Weighted clusters for the spin-1 bilinear-biquadratic model on a bond-depleted diamond lattice, J = (1, 1, 1), b = −2

Spins 1 sit on an infinite diamond lattice with 1/6 of its bonds removed. Its 3D cell has six sites (A1, A2, B1 to B4), and B3(0,1,0) is B3 shifted by (0,1,0) cells. Each cell's ten bonds form three symmetry classes:
class 1, J₁ = 1: B1–B2, B3–B4 (making dimers)
class 2, J₂ = 1: A1–B1, A1–B3(0,1,0), A2–B2(−1,0,0), A2–B4(0,−1,−1) (making three-site paths)
class 3, J₃ = 1: A1–B1(−1,0,0), A1–B3, A2–B2, A2–B4(0,0,−1) (making three-site paths)
H = Σ J [Sᵢ·Sⱼ + b (Sᵢ·Sⱼ)²] counts each bond once, with b = −2 and ħ = 1. Bound the ground-state energy per site, e.

Bounds are rounded outwards (lower ones down, upper ones up). Unless stated otherwise, gaps and percentages come from the printed numbers.

Let c₁, c₂, c₃ be the means of ⟨S·S⟩ over each class and q₁, q₂, q₃ those of ⟨(S·S)²⟩ over each class. Then e = (1/3)c₁ + (2/3)c₂ + (2/3)c₃ − (2/3)q₁ − (4/3)q₂ − (4/3)q₃. One bond has S·S = −2, −1, 1 at total spin 0, 1, 2, with levels −10, −3, −1. Term by term, e ≥ −(5/3) × 10 > −16.6667.

Any state bounds e from above. These repeat a unit along the given cell vectors, perhaps with commuting or disjoint gates on top, so that interval arithmetic can evaluate them on the infinite lattice.
optimized unit | repeated by | e ≤
six unentangled spins | (1,0,0) (0,1,0) (0,0,1) | −8.3333
one 10-site, one 8-site and one 6-site cluster | (2,0,0) (1,−2,0) (0,1,1) | −9.2521
two 6-site clusters joined by four 3-site gates | (1,1,0) (1,−1,0) (0,1,1) | −9.6398

For Anderson's cluster bound, spread one cell's total couplings, 2 for c₁, 4 for c₂, 4 for c₃, −4 for q₁, −8 for q₂ and −8 for q₃, over the matching terms in a cluster, to make an operator W. Averaged over its symmetry copies, ⟨W⟩ = 6e in the ground state, so e ≥ λ/6 for its lowest eigenvalue λ. The weights can be tuned, and other terms added with weights that cancel over equivalent places, since neither changes that average. These are five of 38 clusters tried with tuned weights, each the best trade-off of bound and simplicity in its size range, except IV, picked as a weaker contrast:
I, B1 with its three neighbours and one further site: B1, A1, A1(1,0,0), B2, B1(−1,0,0)
II, a class-3 bond with four of its five neighbours: A1, B1(−1,0,0), A1(−1,0,0), B1, B2(−1,0,0), B3
III, a class-3 bond with its five neighbours and one further site: A1, B1(−1,0,0), A1(−1,0,0), B1, B2(−1,0,0), B3, B3(0,1,0), A2
IV, a class-1 bond with its four neighbours and two further sites: B1, B2, A1, A2(1,0,0), A2, A1(1,0,0), B1(−1,0,0), B2(1,0,0)
V, a hexagon with four of its eight neighbours: A1, B1, B2, A2, B2(−1,0,0), B1(−1,0,0), B3, B4(0,0,−1), A1(−1,0,0), A2(1,0,0)

The table has certified lower bounds on e, with the number of free weights in brackets. The gap is from a row's best bound to the best trial state's energy, relative to 5.1954, that state's depth below the infinite-temperature energy −40/9.
cluster | sites | bonds by class | equal weights | tuned weights | added pair terms | added four-site terms | gap | seconds
I | 5 | 1+1+2 | −11.1581 | −11.0115 (2) | none free | none free | 26% | <0.1
II | 6 | 1+2+2 | −11.0553 | −10.8238 (4) | none free | none free | 23% | 0.1
III | 8 | 1+4+2 | −10.6317 | −10.3225 (8) | −10.1871 (16) | −10.1866 (22) | 11% | 2
IV | 8 | 1+2+4 | −11.0009 | −10.8969 (2) | −10.8879 (4) | none free | 24% | 0.6
V | 10 | 2+4+4 | −10.8092 | −10.5451 (4) | −10.4812 (6) | not run | 16% | 24
On III, tuned weights close 31% of the gap from −10.6317, added pair terms 14% and added four-site terms 0.050%. The 8 sites of III beat the 10 of V by 0.2946.

Number the sites of III from 1 to 8. Each row's terms share its weight evenly.
for | terms | equal weight | mean in a ground state of that W | tuned weight
c₁ | 2–5 | 2 | −1.266 | 2
c₂ | 1–4 | 1 | −0.810 | 1.2
c₂ | 1–7 | 1 | −0.810 | 1.2
c₂ | 2–3 | 1 | −1.288 | 1.5
c₂ | 5–8 | 1 | −1.432 | 0.1
c₃ | 1–2 | 2 | −0.745 | 4.3
c₃ | 1–6 | 2 | −1.610 | −0.3
q₁ | 2–5 | −4 | 2.791 | −4
q₂ | 1–4 | −2 | 2.063 | −2.3
q₂ | 1–7 | −2 | 2.063 | −2.4
q₂ | 2–3 | −2 | 2.763 | −2.4
q₂ | 5–8 | −2 | 3.023 | −0.9
q₃ | 1–2 | −4 | 2.058 | −4.4
q₃ | 1–6 | −4 | 3.247 | −3.6
Equal weights let q₃ be 2.058 on 1–2 but 3.247 on the equivalent 1–6. Tuning gives these two terms the weights −4.4 and −3.6, and both means become 2.474 in a mixture of the tuned W's lowest states. For total Sᶻ = 0, 1, 2, 3, 4, W's lowest levels are −61.9380, −61.9380, −61.9380, −60.3243, −59.0343, and no other sector goes below the least of them. With these rounded weights, interval Cholesky factorization proves W ≥ −61.9380, so e ≥ −10.3230. The table's −10.3225 comes from a separate certificate, with the weights tuned to seven decimals.

That optimum still tells apart operators that the lattice makes equivalent. Added terms equalize the sets (a), (b) and (c) in turn, each the best of up to four tried, using three of the eight further free weights.
set | added terms | mean just before its turn | weight
(a) | S·S on 2–8 | 0.687 | −4.16
(a) | S·S on 3–5 | 0.837 | 4.16
(b) | S·S on 2–4 | 0.706 | −1.66
(b) | S·S on 6–7 | 0.855 | 1.66
(c) | (S·S)² on 2–8 | 1.143 | −2.64
(c) | (S·S)² on 3–5 | 1.242 | 2.64
The 14 earlier weights are now 2, −0.29, 2.69, 1.7, −0.1, 2.22, 1.78, −4, −3.2, −1.34, −3.17, −0.29, −5.97, −2.03. With this rounding, W ≥ −61.3314, so e ≥ −10.2219, a gain of 0.1011. With unrounded weights, the three steps bring 44.6%, 25.7% and 29.7% of the gain. The table's −10.1871 comes from a separate certificate, with all 16 free weights tuned to seven decimals.

The best lower bound is the table's entry for III with added four-site terms, whose certificate isn't printed. So −10.1866 ≤ e ≤ −9.6398, which is 1.3065 to 1.8533 below the unentangled state's −8.3333. Diagonalizing 12 sites with periods (1,1,0) (1,−1,0) (0,1,1) gives an uncertified −10.0288.
uncertified mean | optimum of cluster III | best trial state | difference × coefficient in e
c₁ | −1.3382 | −1.2323 | 0.0353
c₂ | −1.0805 | −1.0516 | 0.0193
c₃ | −1.0889 | −1.0516 | 0.0249
q₁ | 2.7893 | 2.5504 | 0.1593
q₂ | 2.3963 | 2.2975 | 0.1317
q₃ | 2.4297 | 2.2975 | 0.1763
The last column adds up to 0.5468, which is cluster III's gap.

Retuning cluster III, without added terms, at other values of b gives these bounds, beside some of its uncertified means:
b | e ≥ | q₁ | q₂ | q₃
−3.5 | −16.6521 | 2.90 | 2.41 | 2.49
−3 | −14.5367 | 2.89 | 2.41 | 2.49
−2.5 | −12.4261 | 2.88 | 2.40 | 2.48
−1.5 | −8.2293 | 2.84 | 2.38 | 2.46
−1 | −6.1529 | 2.80 | 2.36 | 2.44
0 | −2.1210 | 2.59 | 2.23 | 2.27
Used as a trial state at another b, the original ground state has energy e + ((1/3)q₁ + (2/3)q₂ + (2/3)q₃)(b + 2), which can't be below that row's bound. Since e ≤ −9.6398, b = 0 gives (1/3)q₁ + (2/3)q₂ + (2/3)q₃ ≥ (−2.1210 + 9.6398)/2 ≥ 3.759 and b = −3.5 gives (1/3)q₁ + (2/3)q₂ + (2/3)q₃ ≤ (−16.6521 + 9.6398)/(−1.5) ≤ 4.675.